An electron outside a charged metal sphere

The sphere has radius a = 60 and charge 2, and the electron has ℓ = 8. At height z, with the centrifugal term included, v = 0.25/z − 0.25/(z + 120) − 66/(z + 60)² + 2/(z + 60). In atomic units H = −½ d²/dz² + V on the continuum z > 0, with a hard wall at 0 and V = −v. Enclose E, the second level.

Bounds are rounded outwards (lower ones down, upper ones up). Gaps come from the printed numbers.

Near 0, v ≈ 0.25/z + 31/2400, and far out v ≈ 2/(z + 60) − 36/(z + 60)² + 108000/(z + 60)⁴.

Some values, each from the unrounded v:
z | z·v | V
0.7 | 0.259 | −0.370
2 | 0.276 | −0.138
6 | 0.329 | −0.0548
10 | 0.382 | −0.0382
20 | 0.508 | −0.0254
30 | 0.622 | −0.0207
60 | 0.892 | −0.0149
100 | 1.13 | −0.0113

Temple's E ≥ ⟨H⟩ − variance/(ρ − ⟨H⟩) needs a floor ρ under all but two levels. Counting nodes in a staircase below V gives ρ = −0.01504.

Lehmann's and Ritz's bounds from z (1 + (α − 0.25)z)exp(−αz), with a geometric sequence of α chosen afresh in each row. The moments (uncertified) are Ritz's, and the variance is that of the mixture with the highest Temple bound. Gaps are relative to the binding at the best upper bound.
functions | first α | ratio | ⟨z⟩ | ⟨v⟩ | variance | lower | upper | gap/binding | seconds, given the α
2 | 0.12 | 1.2 | 24.6 | 0.0274 | 3.0e-7 | −0.020498 | −0.020436 | 0.0030 | 0.02
3 | 0.15 | 1.2 | 22.6 | 0.0293 | 1.7e-8 | −0.0204945 | −0.0204925 | 9.8e-5 | 0.02
4 | 0.1 | 1.3 | 22.7 | 0.0294 | 4.5e-9 | −0.02049338 | −0.02049278 | 2.9e-5 | 0.02
6 | 0.1 | 1.2 | 22.7 | 0.0293 | 3.6e-11 | −0.0204930956 | −0.0204930915 | 2.0e-7 | 0.03

So −0.0204930956 ≤ E ≤ −0.0204930915. Half of the variance comes from z < 38 with two functions, and from z < 45 with 6. The state is bound by about 558 meV, 1.2 nm above the wall on average.

Varying a:
a | lower | upper
21 | −0.023909 | −0.023908
42 | −0.022487 | −0.022486
60 | −0.020494 | −0.020493
84 | −0.018349 | −0.018348
168 | −0.014286 | −0.014285